The one-dimensional exponential model of H₃⁺

Two electrons on a continuous line repel by w(r) = exp(−r/2), in atomic units. Fixed nuclei of charges 1, 1 and 1 at x = −2, 0 and 2 attract each with v(x) = −exp(−|x + 2|/2) − exp(−|x|/2) − exp(−|x − 2|/2). E is the lowest singlet, and E′ the lowest triplet. Nuclear repulsion is not included.

Bounds, including those on v, orbital energies and Onsager's cost, are rounded outwards (lower ones down, upper ones up). Gaps come from the printed numbers.

Cutting the line at ±9 with Neumann conditions can only lower E, and v ≥ −0.046 outside. With one or two electrons out there, their repulsion dropped and the rest bounded as below, the energy is at least −1.403 − 0.046 = −1.449 or −2 × 0.046 = −0.092. So a lower bound for |x| < 9 holds on the whole line, up to −1.449.

At the nuclei, v(0) = −exp(−1) − 1 − exp(−1) = −1.736 and v(2) = −exp(−2) − exp(−1) − 1 = −1.503. Inside the cuts, orbitals 1 to 4 have energies of at least −1.403, −1.048, −0.691, −0.343. Dropping w gives E ≥ −2 × 1.403 = −2.806.

Onsager: w is positive definite, so the two electrons with countercharges 0.5, 0.8 and 0.5 at −2, 0 and 2 have energy ≥ 0, self-terms included. In place of their repulsion, v becomes −0.5 exp(−|x + 2|/2) − 0.2 exp(−|x|/2) − 0.5 exp(−|x − 2|/2), at a cost of ½(2 + 0.5² + 0.8² + 0.5²)w(0) + 0.8w(2) + 0.25w(4) ≤ 1.899. The new levels inside the cuts give E ≥ −2 × 0.487 − 1.899 = −2.873, worse than dropping w.

A preliminary trial state gives E ≤ −2.3. Bazley's inequality w ≥ P[P(w + c)⁻¹P]⁻¹P − c holds for any projection P and shift c > 0. If P keeps the orbital products with energy under the cutoff −2.3 + c, all others stay at or above −2.3, and a finite matrix gives the bound. For the orbitals (1,1) alone, ⟨w⟩ ≈ 0.571 would become 1/1.451 − 0.2 ≈ 0.489 at c = 0.2. The cutoff −2.1 keeps (1,1) and (1,2), where 1/(w + 0.2) ≈ [[1.451, 0], [0, 1.449]]. From unrounded entries and orbital energies, H becomes [[−2.31502, 0], [0, −1.95977]], which gives −2.316. The best trial state's main configurations in the first eight orbitals have these uncertified weights.
orbitals | energy | in that matrix's lowest state | in the best trial state
(1,1) | −2 × 1.403 = −2.806 | 1.0000 | 0.8780
(2,2) | −2 × 1.048 = −2.096 | left out | 0.0606
(1,3) | −1.403 − 0.691 = −2.094 | left out | 0.0600
(2,4) | −1.048 − 0.343 = −1.391 | left out | 0.0004
(3,3) | −2 × 0.691 = −1.382 | left out | 0.0004
all others | – | under 0.0005 | 0.0006

Rayleigh–Ritz with walls at ±9 gives upper bounds, and gaps are relative to w's effect, 0.497.
c | cutoff | Neumann states | lower | upper | gap | time
0.2 | −2.1 | 2 | −2.316 | −2.233 | 17% | 30 ms
0.7 | −1.6 | 6 | −2.3101 | −2.3068 | 0.66% | 30 ms
1.5 | −0.8 | 19 | −2.30916 | −2.30823 | 0.19% | 40 ms
3 | 0.7 | 61 | −2.30887 | −2.30857 | 0.060% | 40 ms
10 | 7.7 | 254 | −2.308751 | −2.308725 | 0.0052% | 0.095 s
30 | 27.7 | 785 | −2.3087416 | −2.3087380 | 0.00072% | 0.86 s
At the fixed cutoff 7.7, c = 0.5 gives −2.308938, c = 5 gives −2.308771, c = 10 gives −2.308751 and c = 11 gives only the omitted states' 7.7 − 11 = −3.3. Altogether −2.3087416 ≤ E ≤ −2.3087380.

The same method encloses the other state.
state | bound without w (inside the cuts) | main orbitals and weight | lower | upper | minus E
lowest triplet | −2.451 | (1,2), 96% | −2.1746210 | −2.1746170 | [0.1341170, 0.1341246]

Moving the three nuclei gives:
spacings | nuclear repulsion | that plus E | E′ − E
1, 1 | 2w(1) + w(2) = 1.5809 | [−1.37234, −1.37232] | [0.41155, 0.41158]
1.5, 1.5 | 2w(1.5) + w(3) = 1.1679 | [−1.44084, −1.44082] | [0.24432, 0.24435]
2, 2 | 2w(2) + w(4) = 0.87109417 | [−1.4376475, −1.4376438] | [0.1341170, 0.1341246]
2.5, 2.5 | 2w(2.5) + w(5) = 0.6551 | [−1.40825, −1.40824] | [0.06892, 0.06895]
3.5, 3.5 | 2w(3.5) + w(7) = 0.3777 | [−1.33335, −1.33333] | [0.01558, 0.01560]
So along this path the total has a local minimum between (1, 1) and (2, 2).